Self-gravitating matter in 3D: 3 spin-polarized fermions

In the 3D continuum, with ħ = G = m = 1, 3 spin-polarized fermions have H = Σ pᵢ²/2 − Σ 1/rᵢⱼ, with 3 pairs. Bound the lowest energy E at zero total momentum.

Final and intermediate bounds are rounded outwards (lower ones down, upper ones up). Gaps come from the printed bounds.

1. Pairs. Since Σ pᵢ² = Σ (pᵢ − pⱼ)²/3, H is 2/3 of a sum over pairs of −∇² − 3/(2r), whose lowest even and odd levels are −9/16 and −9/64. Ignoring the Pauli principle, E ≥ −2·(9/16) = −1.125.
But all pairs are odd in space, and E ≥ −(2/3)(3·(9/64)) = −9/32 ≥ −0.2813.

2. Each particle as a nucleus. Following Lévy-Leblond, H = Σᵢ Σⱼ (pⱼ²/4 − 1/(2rᵢⱼ)) over j ≠ i. For each i the other 2 are independent fermions with levels −1/(4n²), where n = 1, 2, 3, … has 1, 4, 9, … orbitals.
For three choices of i they fill the shells as 1, 1, and Σ 1/n² = 1 + 1/4 = 5/4.
So E ≥ −(1/4)·(3·(5/4)) = −0.9375.

3. A determinant. Fill the unit oscillator's orbitals, labelled by Cartesian quanta: (0,0,0) (1,0,0) (0,1,0) for all spins parallel. The pair distribution follows from the form factors ⟨a|e^(ik·r)|b⟩, quoted without e^(−x/2), where x = k²/2. Each mode contributes the Laguerre polynomial Lₙ(y) on the diagonal, and the squared modulus (m!/n!)y^(n−m)[Lₘ^(n−m)(y)]² between m < n quanta, with y half the square of that component of k. The squared form factors between different orbitals average to x/3 for (0,0,0)(1,0,0), (0,0,0)(0,1,0); x²/15 for (1,0,0)(0,1,0).
Averaged over directions, the square of the diagonal form factors' sum is 9 − 4x + 8x²/15.
Exchange removes the sum of all squared moduli, 3 + 8x²/15.
Halving the rest, Σ⟨e^(ik·rᵢⱼ)⟩ = (3 − 2x)e^(−x). By Fourier transformation, xʲe^(−x) adds to ⟨rˢ⟩ the Gaussian's value times (−s/2)(1 − s/2)…(j − 1 − s/2).
In Σ⟨1/rᵢⱼ⟩ the powers of x count as 1, 1/2 times √(2/π), which gives (3 − 1)·√(2/π) ≥ 1.5957.
No particle can lose a quantum, so the centre of mass is in its ground state, and the relative motion has the oscillator energy 2 + 3 = 5, half of it kinetic.
The best dilation gives E ≤ −1.5957²/10 ≤ −0.2546. Jensen's inequality with Σ⟨rᵢⱼ²⟩ = 15 would have given only −3³/(15·10) = −0.18.

Result: −0.2813 ≤ E ≤ −0.2546. Relative to the trial state's total binding, 0.2546, the gaps are 342% (pairs), 10.5% (even and odd pairs) and 268% (Lévy-Leblond). As bosons in one Gaussian, the 3 would reach −(3·√(2/π))²/6 ≤ −0.9549, so the Pauli principle costs at least 0.6736.

Second case. With ħ = G = m = 1, 3 fermions (2 up, 1 down) have H = Σ pᵢ²/2 − Σ 1/rᵢⱼ, with 3 pairs.

1. Pairs. Since Σ pᵢ² = Σ (pᵢ − pⱼ)²/3, H is 2/3 of a sum over pairs of −∇² − 3/(2r), whose lowest even and odd levels are −9/16 and −9/64. Ignoring the Pauli principle, E ≥ −2·(9/16) = −1.125.
The swaps of internal states sum to at least the total content (column − row) of the Young diagram with rows 2, 1, which is 1 − 1 = 0. So on average at least 3/2 pairs are odd in space, and E ≥ −(2/3)((3/2)(9/16) + (3/2)(9/64)) = −45/64 ≥ −0.704.

2. Each particle as a nucleus. Following Lévy-Leblond, H = Σᵢ Σⱼ (pⱼ²/4 − 1/(2rᵢⱼ)) over j ≠ i. For each i the other 2 are independent fermions with levels −1/(4n²), where n = 1, 2, 3, … has 1, 4, 9, … orbitals.
For two choices of i they fill the shells as 2, and Σ 1/n² = 2.
For one choice of i they fill the shells as 1, 1, and Σ 1/n² = 1 + 1/4 = 5/4.
So E ≥ −(1/4)·(2·2 + 5/4) = −21/16 ≥ −1.313.

3. A determinant. Fill the unit oscillator's orbitals, labelled by Cartesian quanta: (0,0,0) (1,0,0) for spin up; (0,0,0) for spin down. The squared form factors between different orbitals average to x/3 for (0,0,0)(1,0,0).
Averaged over directions, the square of the diagonal form factors' sum is 9 − 2x + x²/5.
Exchange removes the sum of all squared moduli, 2 + x²/5 (spin up) and 1 (spin down).
Halving the rest, Σ⟨e^(ik·rᵢⱼ)⟩ = (3 − x)e^(−x).
In Σ⟨1/rᵢⱼ⟩ the powers of x count as 1, 1/2 times √(2/π), which gives (3 − 1/2)·√(2/π) ≥ 1.9947.
No particle can lose a quantum, so the centre of mass is in its ground state, and the relative motion has the oscillator energy 1 + 3 = 4, half of it kinetic.
The best dilation gives E ≤ −1.9947²/8 ≤ −0.497. Jensen's inequality with Σ⟨rᵢⱼ²⟩ = 12 would have given only −3³/(12·8) ≤ −0.281.

Result: −0.704 ≤ E ≤ −0.497. Relative to the trial state's total binding, 0.497, the gaps are 126% (pairs), 41.6% (even and odd pairs) and 164% (Lévy-Leblond). As bosons in one Gaussian, the 3 would reach −(3·√(2/π))²/6 ≤ −0.954, so the Pauli principle costs at least 0.25.